Temple and Schur bounds for Fe₄ as a cubane

Site 1 is Fe³⁺ (s = 5/2); sites 2, 3, 4 are Fe²⁺ (s = 2). H = Σ J Sᵢ·Sⱼ over 6 bonds (model values, cm⁻¹):
J = 6 on 1–3, 1–4
J = 5 on 1–2
J = −2 on 2–3, 2–4, 3–4
Bound E(S), the lowest energy of total spin S, and find the ground state's spin.

Bounds are rounded outwards (lower ones down, upper ones up), and the squared elements w and the terms of Schur's sum are rounded up. Errors and differences come from the printed numbers.

With S(…) summing spins, H is H₀ = −2 S₂·S₄ − 2 S(2,4)·S₃ + 6 S₁·S(2,3,4) plus V = −S₁·S₂. If S(2,4) and S(2,3,4) have spins a and b, H₀ has Kambe's levels ε = −4 b(b+1) + 3 S(S+1) − 8.25. Also −S₁·S₂ ≥ −(5/2)×2 = −5.

By Weyl, a sector's nth level is at least its nth ε − 5; ρ is this bound for n = 2. Its first Kambe state has ⟨H⟩ = η ≥ E, where each bond of V adds J × projection factors × the dot product of the groups it joins. V's squared elements w to other states follow from 6j symbols, and only nonzero ones are listed. Temple gives E ≥ η − Σw/(ρ − η) if η < ρ. The Schur complement gives E ≥ L if L < ρ and Σ w/(ε − 5 − L) ≤ η − L.

S = 7/2, 18 multiplets: (a, b) = (4, 6) at ε = −129, (3, 5) at −81, (4, 5) at −81, (2, 4) at −41, …
  η = −129 − 1×(1/3)×(−35/2) = −739/6, between −123.166667 and −123.166666, and ρ = −86.
  To (3, 5) at −81: w < 1.7235
  To (4, 5) at −81: w < 0.5745
  Temple: E ≥ −123.166667 − 2.298/37.166666 ≥ −123.2285.
  Schur: L = −123.2284 works, as 1.7235/37.2284 + 0.5745/37.2284 ≤ 0.046296 + 0.015432 = 0.061728 ≤ 0.061733.

S = 9/2, 15 multiplets: (a, b) = (4, 6) at ε = −102, (3, 5) at −54, (4, 5) at −54, (2, 4) at −14, …
  η = −102 − 1×(1/3)×(−13) = −293/3, between −97.66667 and −97.66666, and ρ = −59.
  To (3, 5) at −54: w < 3.394
  To (4, 5) at −54: w < 1.132
  Temple: E ≥ −97.66667 − 4.526/38.66666 ≥ −97.7838.
  Schur: L = −97.7834 works, as 3.394/38.7834 + 1.132/38.7834 ≤ 0.08752 + 0.02919 = 0.11671 ≤ 0.11673.

S = 5/2, 18 multiplets: (a, b) = (3, 5) at ε = −102, (4, 5) at −102, (2, 4) at −62, (3, 4) at −62, …
  η = −102 − 1×(3/10)×(−15) = −97.5. The lowest ε is degenerate, so Weyl's E ≥ −107 stands.

Diagonalization certifies −123.217512 ≤ E(7/2) ≤ −123.217511. Errors from that upper end, relative to η − E ≈ −123.166666 + 123.217511 = 0.050845, with Schur and Ritz keeping the lowest Kambe states exactly:
  Weyl: ≥ −134 (21207%)
  Temple: ≥ −123.2285 (22%)
  1 state: ≥ −123.2284 (21%), ≤ −123.166666 (100%)
  3 states: ≥ −123.217520 (0.018%), ≤ −123.217412 (0.19%)
  6 states: ≥ −123.217512 (<0.01%), ≤ −123.217511 (<0.01%)

For other spins Weyl gives E(3/2) ≥ −82 from (2, 4), E(11/2) ≥ −74 from (4, 6), E(1/2) ≥ −59 from (1, 3), and no less for the rest. So S = 7/2 is lowest, by between −107 + 123.217511 = 16.217511 and −97.66666 + 123.217512 = 25.550852 cm⁻¹.